Temple's bound for H₇⁶⁺ as a piece of the diamond lattice

Nuclei 1–7, each of charge 1, are fixed at (0,1,3), (0,3,1), (1,0,2), (1,2,0), (2,1,1), (3,2,2) and (4,3,1), in units of 2/√3. An electron in ℝ³, at distances r₁, …, r₇ from them, has H = −½Δ − 1/r₁ − … − 1/r₇ in atomic units. We enclose its ground energy E from a trial function's mean ⟨H⟩ and variance σ².

Bounds are rounded outwards (lower ones down, upper ones up), and gaps come from the printed numbers. Each basis's ⟨H⟩ and Eckart's numerator are rounded up, and ρ and Eckart's denominator down.

The point group is C₁, and no two sites are equivalent. The distances, which the sums use unrounded, are
site | to 1 | to 2 | to 3 | to 4 | to 5 | to 6 | to 7 | others' charge/distance, summed | ⟨H⟩ in its 1s orbital
1 | 0 | 3.27 | 2 | 3.83 | 3.27 | 3.83 | 5.66 | 1.81 | −2.28
2 | 3.27 | 0 | 3.83 | 2 | 3.27 | 3.83 | 4.62 | 1.85 | −2.32
3 | 2 | 3.83 | 0 | 3.27 | 2 | 3.27 | 5.03 | 2.07 | −2.51
4 | 3.83 | 2 | 3.27 | 0 | 2 | 3.27 | 3.83 | 2.13 | −2.57
5 | 3.27 | 3.27 | 2 | 2 | 0 | 2 | 3.27 | 2.42 | −2.83
6 | 3.83 | 3.83 | 3.27 | 3.27 | 2 | 0 | 2 | 2.13 | −2.57
7 | 5.66 | 4.62 | 5.03 | 3.83 | 3.27 | 2 | 0 | 1.66 | −2.13

If ρ is at most the next level, then ⟨(H−E)(H−ρ)⟩ ≥ 0, so E ≥ ⟨H⟩ − σ²/(ρ − ⟨H⟩) once ⟨H⟩ < ρ. Birman–Schwinger with N Sturmian shells on each of the 7 sites and a bounded tail certifies these floors under the first three levels:
N | lowest | second | third | time
2 | −4.59 | −4.55 | −4.55 | 30 ms
4 | −3.16 | −2.84 | −2.82 | 80 ms
6 | −3.05 | −2.61 | −2.60 | 0.4 s
8 | −3.030 | −2.578 | −2.565 | 2.8 s
So take ρ = −2.58.

As a first trial function u, add up
e^(−1.2r₁²);
e^(−1.2r₂²);
4e^(−1.2r₃²);
4e^(−1.2r₄²);
3e^(−0.15r₅²) + 10e^(−1.2r₅²);
4e^(−1.2r₆²);
e^(−1.2r₇²).
With T = −½Δ and V = T − H, normalized u has ⟨T⟩ = 0.591, ⟨V⟩ = 3.473, ‖Tu‖² = 1.264, 2⟨Tu,Vu⟩ = 5.666 and ⟨V²⟩ = 13.384. So ⟨H⟩ is in [−2.883, −2.882] and σ² = ‖Hu‖² − ⟨H⟩² ≈ 1.264 − 5.666 + 13.384 − 8.306, from unrounded integrals, is at most 0.677, which gives E ≥ −2.883 − 0.677/0.302 ≥ −5.13.

Now give each site Gaussians with exponents 0.03×2.5ʲ, j = 0–31 for s, 1–10 for p, 1–6 for d and 2–4 for f; the interval integrals take 24 s. Temple uses the Ritz vector, and Lehmann's bound is Temple's maximized over the basis, which grows in j or in angular momentum, whichever gives the smaller σ². The split is the percentage of σ² within 0.1 of a site, from 0.1 to 1, and beyond 1 (uncertified).
basis | size | ⟨H⟩ | σ² ≤ | split | Temple | Lehmann | its gap/(−E)
s, j≤3 | 28 | −2.922 | 0.511 | 32/50/18 | −4.42 | −4.32 | 46%
s, j≤6 | 49 | −2.971 | 0.320 | 67/18/15 | −3.79 | −3.71 | 24%
s, j≤10 | 77 | −2.972 | 0.122 | 39/22/39 | −3.29 | −3.27 | 9.9%
sp, j≤10 | 287 | −3.019 | 0.0468 | 93/3/4 | −3.13 | −3.13 | 3.7%
sp, j≤15 | 322 | −3.0196 | 0.00767 | 61/13/26 | −3.038 | −3.036 | 0.54%
sp, j≤20 | 357 | −3.01966 | 0.00351 | 15/28/57 | −3.0277 | −3.0264 | 0.22%
spd, j≤20 | 567 | −3.02038 | 0.000695 | 67/15/18 | −3.0220 | −3.0219 | 0.050%
spd, j≤25 | 602 | −3.020383 | 0.000287 | 21/36/43 | −3.02104 | −3.02095 | 0.019%
spdf, j≤25 | 749 | −3.020409 | 7.44×10⁻⁵ | 67/17/16 | −3.02058 | −3.02057 | 0.0053%
spdf, j≤31 | 791 | −3.0204095 | 3.00×10⁻⁵ | 17/42/41 | −3.020478 | −3.020467 | 0.0019%
In the last row Temple's bound is 3.00×10⁻⁵/0.440 ≈ 6.8×10⁻⁵ under ⟨H⟩, and beats the Sturmian floor −3.030.

Raising the top exponent from 286 to 27940 divides σ² by 6.1 and lifts Temple's bound by 0.092, while the unrounded ⟨H⟩ moves by 6×10⁻⁶. A missing cusp costs variance in proportion to (charge × ψ)² at the site. The best ψ has |ψ| = 0.077 at {1}, |ψ| = 0.093 at {2}, |ψ| = 0.21 at {3}, |ψ| = 0.25 at {4}, |ψ| = 0.50 at {5}, |ψ| = 0.23 at {6} and |ψ| = 0.048 at {7}, which, counting every site, predicts shares of 1%, 2%, 10%, 15%, 59%, 12% and 1%; within 0.1 of the sites, the row sp, j≤10 has 1%, 2%, 10%, 14%, 60%, 12% and 1% (rounded to total 100%).

Leaving out some of the 791 functions moves the two unrounded bounds as follows:
left out | ⟨H⟩ rises by | Lehmann falls by
j>10 | 5.7×10⁻⁶ | 0.093
exponents up to 0.075 | 1.4×10⁻⁷ | 1.8×10⁻⁶
p | 0.0014 | 0.018
d | 0.00021 | 0.0022
f | 2.6×10⁻⁵ | 0.00038
those on {1} | 0.00067 | 0.0017
those on {2} | 0.00094 | 0.0020
those on {3} | 0.0038 | 0.0064
those on {4} | 0.0055 | 0.0087
those on {5} | 0.024 | 0.16
those on {6} | 0.0047 | 0.0055
those on {7} | 0.00026 | 0.00089

The second level's floor from N = 2, −4.55, is under E itself and can't serve as ρ. With ρ = −2.84 from N = 4, Temple's last gap would be 0.00017 in place of 6.8×10⁻⁵. Lehmann's method can't use the third floor, −2.57, as the second Ritz value, −2.561, isn't clearly under it. By Eckart's inequality, at most (⟨H⟩ − E)/(ρ − E) ≤ 5.8×10⁻⁵/0.440 ≤ 0.00014 of the last Ritz vector's squared norm lies outside the true state. Altogether −3.020467 ≤ E ≤ −3.0204095.